Three electrons in a harmonic trap with a barrier, in one dimension

Three electrons (ħ = m = 1) move in the continuum on the whole line, in the potential v(x) = 0.25x² + 5 exp(−(x − 1)²/0.25). They have the softened Coulomb repulsion w(r) = 0.5/√(r² + 0.0625). E is the lowest doublet, and E′ the lowest quartet.

Bounds, including those on orbital energies and Onsager's cost, are rounded outwards (lower ones down, upper ones up). Gaps come from the printed numbers.

Cutting the line at ±6 with Neumann conditions can only lower E, and v ≥ 9.000 outside. With one, two or three electrons out there, their repulsion dropped and the rest bounded as below, the energy is at least 2.154 + 9.000 = 11.154, 0.663 + 2 × 9.000 = 18.663 or 3 × 9.000 = 27.000. So a lower bound for |x| < 6 holds on the whole line, up to 11.154.

Inside the cuts, orbitals 1 to 6 have energies of at least 0.663, 1.794, 2.168, 2.964, 3.822, 4.184. Dropping w gives E ≥ 2 × 0.663 + 1.794 = 3.120.

Onsager: w is positive definite, so the three electrons with countercharges 0.8, 0.8 and 0.4 at −1.5, −0.25 and 2.25 have energy ≥ 0, self-terms included. In place of their repulsion, v gains 0.8w(|x + 1.5|) + 0.8w(|x + 0.25|) + 0.4w(|x − 2.25|), at a cost of ½(3 + 0.8² + 0.8² + 0.4²)w(0) + 0.64w(1.25) + 0.32w(2.5) + 0.32w(3.75) ≤ 4.798. The new levels inside the cuts give E ≥ 2 × 2.114 + 2.846 − 4.798 = 2.276, worse than dropping w.

A preliminary trial state gives E ≤ 4.67. Bazley's inequality w ≥ P[P(w + c)⁻¹P]⁻¹P − c holds for any projection P and shift c > 0. If P keeps the orbital products with energy under the cutoff 4.67 + 3c, all others stay at or above 4.67, and a finite matrix gives the bound. Projected singly, the pairs in the orbitals (1,1,2), even or odd under exchange, would trade means for harmonic means:
pair | number | ⟨w⟩ | 1/⟨1/(w + 0.3)⟩ − 0.3
(1,1) even | 1 | 0.910 | 0.702
(1,2) odd | 1.5 | 0.627 − 0.236 ≈ 0.391 | 0.346
(1,2) even | 0.5 | 0.627 + 0.236 ≈ 0.863 | 0.639
First order is about 3.120 + 0.910 + 1.5 × 0.391 + 0.5 × 0.863 ≈ 5.048. The cutoff 5.57 keeps eleven doublets and gives 4.529. The best trial state's main configurations in the first eight orbitals have these uncertified weights.
orbitals | energy | in that matrix's lowest state | in the best trial state
(1,1,3) | 2 × 0.663 + 2.168 = 3.494 | 0.9011 | 0.8707
(1,1,2) | 2 × 0.663 + 1.794 = 3.120 | 0.0753 | 0.0760
(1,2,3) | 0.663 + 1.794 + 2.168 = 4.625 | 0.0190 | 0.0227
(2,2,3) | 2 × 1.794 + 2.168 = 5.756 | left out | 0.0127
(1,3,4) | 0.663 + 2.168 + 2.964 = 5.795 | left out | 0.0072
(1,1,4) | 2 × 0.663 + 2.964 = 4.290 | 0.0033 | 0.0041
(1,3,6) | 0.663 + 2.168 + 4.184 = 7.015 | left out | 0.0010
all others | – | 0.0013 | 0.0056

Rayleigh–Ritz with walls at ±6 gives upper bounds, and gaps are relative to w's effect, 1.54.
c | cutoff | Neumann states | lower | upper | gap | time
0.3 | 5.57 | 11 | 4.52 | 4.73 | 14% | 30 ms
1 | 7.67 | 35 | 4.620 | 4.671 | 3.3% | 30 ms
2 | 10.67 | 126 | 4.643 | 4.662 | 1.2% | 40 ms
3 | 13.67 | 303 | 4.6505 | 4.6602 | 0.63% | 70 ms
5 | 19.67 | 932 | 4.6551 | 4.6587 | 0.23% | 0.42 s
So 4.6551 ≤ E ≤ 4.6587. The trial state has ⟨Σw⟩ ≈ 1.09 and largest natural occupations 1.963, 1.000, 0.033, 0.003.

The same method encloses the other state.
state | bound without w (inside the cuts) | main orbitals and weight | lower | upper | minus E
lowest quartet | 4.625 | (1,2,3), 99% | 5.34036 | 5.34058 | [0.68166, 0.68548]

Other repulsions give:
w | E | E′ − E
0.05/√(r² + 0.0625) | [3.31236, 3.31274] | [1.38751, 1.38791]
0.125/√(r² + 0.0625) | [3.5916, 3.5937] | [1.21553, 1.21770]
0.25/√(r² + 0.0625) | [4.0287, 4.0344] | [0.95432, 0.96020]
0.75/√(r² + 0.0625) | [5.166, 5.179] | [0.50324, 0.51704]